A particle in a polyomino of 15 squares

· A · · ·
· B C D ·
E F G H ·
I J K L M
· N O · ·

A to O are unit squares. Bound the lowest eigenvalue λ of the continuum −∇² in the lettered region, with ψ = 0 on its walls. Which shared edges matter most to the lower bound?

Bounds are rounded outwards (lower ones down, upper ones up). Gaps and losses come from the printed bounds.

Enlarging the region lowers λ, so the enclosing 5×5 box gives λ ≥ π²(1/25 + 1/25) ≥ 0.7895. Rounding it into a disc of the same area 15 also lowers it (Faber–Krahn), so λ ≥ 2.4048²π/15 ≥ 1.211. Along a wall-to-wall chord of length ℓ, the kinetic energy is at least π²/ℓ² per unit probability. Summed over the axis-parallel chords through a point, 1/ℓ² is 1/25 + 1/25 = 2/25 in J; 1/25 + 1/16 = 41/400 in F and K; 1/16 + 1/16 = 1/8 in G; 1/25 + 1/9 = 34/225 in B and L; 1/16 + 1/9 = 25/144 in C and H; 1/9 + 1/9 = 2/9 in D; and no less in A, E, I, M, N and O. So λ ≥ 2π²/25 ≥ 0.7895.

The inscribed 3×3 rectangle BCDFGHJKL gives λ ≤ 2π²/9 ≤ 2.194. A better trial state mixes the normalized ground states of three rectangles, each extended by zero: u₁ on BCDFGHJKL (3×3, level 2.194), u₂ on BCFGJKNO (2×4, level 3.085) and u₃ on EFGHIJKL (4×2, level 3.085). Where they overlap, (∫uᵢuⱼ, ∫∇uᵢ·∇uⱼ) is (0.722, 1.24) for u₁u₂ and u₁u₃; (0.720, 0.889) for u₂u₃. These are rounded to the safe side, and ψ = 5u₁ + 2u₂ + 2u₃ has ∫ψ² ≥ 67.64 and ∫|∇ψ|² ≤ 136.242, so λ ≤ 2.015.

Hersch's method gives each shared edge its own number p, and adds p∫ψ² over that edge to the energy on one side and −p∫ψ² on the other, which changes nothing in total. Each square then separates into intervals with these Robin coefficients at their ends (∞ at walls), and λ is at least the lowest square's level. The table gives each interval's two coefficients and its ground state, with rounded constants and coordinates measured within the square, and adds up the exact levels, each rounded down.

square | x ends: ground state | y ends: ground state | level ≥
A | (∞, ∞): sin(πx) | (−2.9, ∞): sinh(2.88(1−y)) | 9.869 − 8.306 = 1.563
B | (∞, −0.06): sin(1.53x) | (−1.07, 2.9): sinh(0.898(1−y) + 0.32) | 2.345 − 0.806 = 1.539
C | (0.06, 0.73): cos(0.808x − 0.074) | (−0.69, ∞): sin(0.935(1−y)) | 0.653 + 0.874 = 1.527
D | (−0.73, ∞): sin(0.876(1−x)) | (−0.73, ∞): sin(0.876(1−y)) | 0.767 + 0.767 = 1.534
E | (∞, −1.32): sinh(1.01x) | (0.04, ∞): sin(1.60(1−y)) | −1.024 + 2.546 = 1.522
F | (1.32, −0.18): sin(0.804x + 0.55) | (0.08, 1.07): cos(0.937y − 0.085) | 0.645 + 0.877 = 1.522
G | (0.18, 0.69): cos(0.873x − 0.20) | (0.18, 0.69): cos(0.873y − 0.20) | 0.761 + 0.761 = 1.522
H | (−0.69, ∞): sin(0.935(1−x)) | (0.06, 0.73): cos(0.808y − 0.074) | 0.874 + 0.653 = 1.527
I | (∞, −1.27): sinh(0.925x) | (∞, −0.04): sin(1.54y) | −0.856 + 2.386 = 1.530
J | (1.27, −0.08): cos(0.876x − 0.97) | (1.27, −0.08): cos(0.876y − 0.97) | 0.767 + 0.767 = 1.534
K | (0.08, 1.07): cos(0.937x − 0.085) | (1.32, −0.18): sin(0.804y + 0.55) | 0.877 + 0.645 = 1.522
L | (−1.07, 2.9): sinh(0.898(1−x) + 0.32) | (∞, −0.06): sin(1.53y) | −0.806 + 2.345 = 1.539
M | (−2.9, ∞): sinh(2.88(1−x)) | (∞, ∞): sin(πy) | −8.306 + 9.869 = 1.563
N | (∞, −0.04): sin(1.54x) | (∞, −1.27): sinh(0.925y) | 2.386 − 0.856 = 1.530
O | (0.04, ∞): sin(1.60(1−x)) | (∞, −1.32): sinh(1.01y) | 2.546 − 1.024 = 1.522

Hence λ ≥ 1.522, set by E, F, G, K and O. Subdividing tightens this. Each row below uses the optimal p on its grid for the lower bound, and Rayleigh–Ritz with piecewise biquadratic functions for the upper one. Graded parts grow as 1:3:5:… from both ends.

parts per side | numbers p | functions | lower | upper | gap/upper | time
1 | 20 | 41 | 1.527 | 1.651 | 7.5% | 7 ms
2 equal | 100 | 201 | 1.570 | 1.637 | 4.1% | 20 ms
4 equal | 440 | 881 | 1.598 | 1.631 | 2.0% | 50 ms
8 equal | 1840 | 3681 | 1.614 | 1.629 | 0.92% | 0.2 s
8 graded | 1840 | 3681 | 1.6200 | 1.6273 | 0.45% | 0.2 s
16 graded | 7520 | 15041 | 1.6249 | 1.6270 | 0.13% | 1.0 s

The certificate's 1.522 closes 75% of the gap between Faber–Krahn's 1.211 and the upper bound 1.6270.

The undivided squares give 1.527 with optimal p. Here one edge at a time is held at p = 0, a plain Neumann cut, and the others are re-optimized.

edge | size of its best p | λ ≥ | loss
E–F or K–O | 1.32 | 1.383 | 0.144
I–J or J–N | 1.27 | 1.399 | 0.128
B–F or K–L | 1.07 | 1.400 | 0.127
C–G or G–H | 0.69 | 1.424 | 0.103
A–B or L–M | 2.91 | 1.493 | 0.034
C–D or D–H | 0.73 | 1.504 | 0.023
F–G or G–K | 0.18 | 1.513 | 0.014
F–J or J–K | 0.08 | 1.524 | 0.003
B–C or H–L | 0.07 | 1.526 | 0.001
E–I or N–O | 0.04 | 1.527 | <0.001

The largest p, 2.91 at A–B (tied with one other), isn't the most needed: its two squares hold 3.2% of the best trial state, and those of E–F hold 19%.